Bounds on the charge dispersion of a superconducting island with Josephson energy −5 cos φ − 3 cos 2φ + 2 cos 4φ

A superconducting island has H = 4(n − g)² + V in units of its charging energy e²/2C, with V = −5 cos φ − 3 cos 2φ + 2 cos 4φ. The phase φ has period 2π, and n = −i d/dφ counts Cooper pairs, with no cut-off. The offset charge is g. Bound the charge dispersion, Δ, which is the ground energy at g = ½ minus that at g = 0.

Bounds, including derived ones, are rounded outwards (lower ones down, upper ones up). The relative width of Δ's interval comes from the printed numbers.

Gauging g away makes ψ periodic at g = 0 and antiperiodic at g = ½. Let E₀ be the lowest periodic level, and E₊ and E₋ the lowest even and odd antiperiodic ones, so that Δ = min(E₊, E₋) − E₀. In z = cos φ, V = 16z⁴ − 22z² − 5z + 5. Each of these states has the sign of a known function G, so μₜ = ∫zᵗ Gψ dφ are moments of a positive measure (Handy and Bessis). Write (H − E)Gh = GR, with primes for d/dz. Then ∫GRψ = 0 for h = zᵗ is their recursion, and their Hankel minors are nonnegative.
For E₀, with G = 1 and μ₀ = 1:
  R = (4z² − 4)h″ + 4zh′ + (16z⁴ − 22z² − 5z + 5 − E)h
  16μₜ₊₄ − 22μₜ₊₂ − 5μₜ₊₁ + [(4t² + 5) − E]μₜ − 4t(t − 1)μₜ₋₂ = 0
  μ₄ = (−5 + E + 5μ₁ + 22μ₂)/16
  μ₅ = (−9μ₁ + Eμ₁ + 5μ₂ + 22μ₃)/16
  μ₆ = (9 + 11E + 55μ₁ + 74μ₂ + 8Eμ₂ + 40μ₃)/128
  μ₂μ₄ − μ₃² = (−5μ₂ + Eμ₂ + 5μ₁μ₂ + 22μ₂² − 16μ₃²)/16 ≥ 0
For E₊, with G = cos(φ/2) and μ₀ = 1:
  R = (4z² − 4)h″ + (8z − 4)h′ + (16z⁴ − 22z² − 5z + 6 − E)h
  16μₜ₊₄ − 22μₜ₊₂ − 5μₜ₊₁ + [2(2t² + 2t + 3) − E]μₜ − 4tμₜ₋₁ − 4t(t − 1)μₜ₋₂ = 0
  μ₄ = (−6 + E + 5μ₁ + 22μ₂)/16
  μ₅ = (4 − 14μ₁ + Eμ₁ + 5μ₂ + 22μ₃)/16
  μ₆ = (−2 + 11E + 119μ₁ + 2μ₂ + 8Eμ₂ + 40μ₃)/128
  μ₂μ₄ − μ₃² = (−6μ₂ + Eμ₂ + 5μ₁μ₂ + 22μ₂² − 16μ₃²)/16 ≥ 0
For E₋, with G = sin(φ/2) and μ₀ = 1:
  R = (4z² − 4)h″ + (8z + 4)h′ + (16z⁴ − 22z² − 5z + 6 − E)h
  16μₜ₊₄ − 22μₜ₊₂ − 5μₜ₊₁ + [2(2t² + 2t + 3) − E]μₜ + 4tμₜ₋₁ − 4t(t − 1)μₜ₋₂ = 0
  μ₄ = (−6 + E + 5μ₁ + 22μ₂)/16
  μ₅ = (−4 − 14μ₁ + Eμ₁ + 5μ₂ + 22μ₃)/16
  μ₆ = (−2 + 11E − 9μ₁ + 2μ₂ + 8Eμ₂ + 40μ₃)/128
  μ₂μ₄ − μ₃² = (−6μ₂ + Eμ₂ + 5μ₁μ₂ + 22μ₂² − 16μ₃²)/16 ≥ 0

An h with R > 0 contradicts this, and so excludes E. For G = 1 and E = −3.04,
  h = z⁸ − 1.4z⁷ − 8z⁶ − 11z⁵ − 4.7z⁴ + 25.16z³ + 57.34z² + 73.35z + 57.26
  h′ = 8z⁷ − 9.8z⁶ − 48z⁵ − 55z⁴ − 18.8z³ + 75.48z² + 114.68z + 73.35
  h″ = 56z⁶ − 58.8z⁵ − 240z⁴ − 220z³ − 56.4z² + 150.96z + 114.68
  R = 16z¹² − 22.4z¹¹ − 150z¹⁰ − 150.2z⁹ + 371.84z⁸ + 398.904z⁷ − 364.48z⁶ − 309.66z⁵ + 150.292z⁴ + 87.6464z³ − 22.4164z² − 7.006z + 1.6504
R is positive for −1 < z < 1, with minimum 0.068 at z ≈ 0.799. As h > 0 too, the local energy E + R/h exceeds E, and E₀ > −3.04 (Barta).
For G = 1 and E = −3.024,
  h = −z⁸ + 2z⁷ + 10z⁶ + 14.4z⁵ + 6.67z⁴ − 33.46z³ − 76.3z² − 97.8z − 75.984
  h′ = −8z⁷ + 14z⁶ + 60z⁵ + 72z⁴ + 26.68z³ − 100.38z² − 152.6z − 97.8
  h″ = −56z⁶ + 84z⁵ + 300z⁴ + 288z³ + 80.04z² − 200.76z − 152.6
  R = −16z¹² + 32z¹¹ + 182z¹⁰ + 191.4z⁹ − 387.304z⁸ − 494.112z⁷ + 304.7z⁶ + 357.5156z⁵ − 89.44392z⁴ − 91.94304z³ + 7.4568z² + 7.0128z + 0.704384
R is positive for −1 < z < 1, with minimum 0.024 at z ≈ 0.933. Here h < 0, so the local energy E + R/h is below E, and E₀ < −3.024.
For G = cos(φ/2) and E = −2.995,
  h = z⁸ − 0.7z⁷ − 4z⁶ − 5z⁵ − 5z⁴ + 7.9z³ + 27.86z² + 36.44z + 41.14
  h′ = 8z⁷ − 4.9z⁶ − 24z⁵ − 25z⁴ − 20z³ + 23.7z² + 55.72z + 36.44
  h″ = 56z⁶ − 29.4z⁵ − 120z⁴ − 100z³ − 60z² + 47.4z + 55.72
  R = 16z¹² − 11.2z¹¹ − 86z¹⁰ − 69.6z⁹ + 308.495z⁸ + 61.3035z⁷ − 331.62z⁶ + 2.865z⁵ + 140.845z⁴ − 10.7195z³ − 22.8393z² + 1.1178z + 1.4143
R is positive for −1 < z < 1, with minimum 0.053 at z ≈ 0.437. Also h > 0, so E₊ > −2.995.
For G = cos(φ/2) and E = −2.987,
  h = −z⁸ + 0.5z⁷ + 5z⁶ + 6.5z⁵ + 6.6z⁴ − 10.3z³ − 35.3z² − 46.6z − 52.16
  h′ = −8z⁷ + 3.5z⁶ + 30z⁵ + 32.5z⁴ + 26.4z³ − 30.9z² − 70.6z − 46.6
  h″ = −56z⁶ + 21z⁵ + 150z⁴ + 130z³ + 79.2z² − 61.8z − 70.6
  R = −16z¹² + 8z¹¹ + 102z¹⁰ + 98z⁹ − 303.887z⁸ − 184.3065z⁷ + 352.435z⁶ + 82.4155z⁵ − 149.1458z⁴ − 10.8661z³ + 22.8789z² − 1.1942z + 0.03808
R is positive for −1 < z < 1, with minimum 0.022 at z ≈ 0.956. Here h < 0, so the local energy E + R/h is below E, and E₊ < −2.987.
Together these prove 0.029 < E₊ − E₀ < 0.053. The table has the best bounds found as more moments are used, each with an exactly checked h. Diagonalization guides the search for E.

moments up to | E₀ | E₊ | E₋ | Δ | seconds
z⁴ | [−6.9, 5.4] | [−5.9, 6.4] | [−5.9, 6.3] | ≤ 13.2 | 0.08
z⁶ | [−4.4, −1.6] | [−4.4, −1.6] | [0.7, 5.6] | ≤ 2.8 | 0.08
z⁸ | [−3.7, −2.2] | [−3.34, −2.66] | [2.85, 3.34] | ≤ 1.04 | 0.09
z¹⁰ | [−3.051, −3.014] | [−3.004, −2.978] | [2.99, 3.11] | [0.010, 0.073] | 0.1
z¹² | [−3.039, −3.026] | [−2.9935, −2.9883] | [3.0456, 3.0493] | [0.0325, 0.0507] | 0.1
z¹⁶ | [−3.032543, −3.032507] | [−2.991116, −2.991102] | [3.0478276, 3.047837] | [0.041391, 0.041441] | 0.2

The last interval for Δ has a width of 0.0012 times its midpoint. At g = ½ the ground state is even about φ = 0 in this gauge, and the first excitation energy lies in [6.0389296, 6.0389530].

The same method gives Δ as the capacitance is scaled, with V and the unit of energy kept.

factor | Δ
0.5 | [0.418635, 0.418647]
1 | [0.041391, 0.041441]
2 | [0.00146464, 0.00146505]
3 | [0.0001166958, 0.0001166980]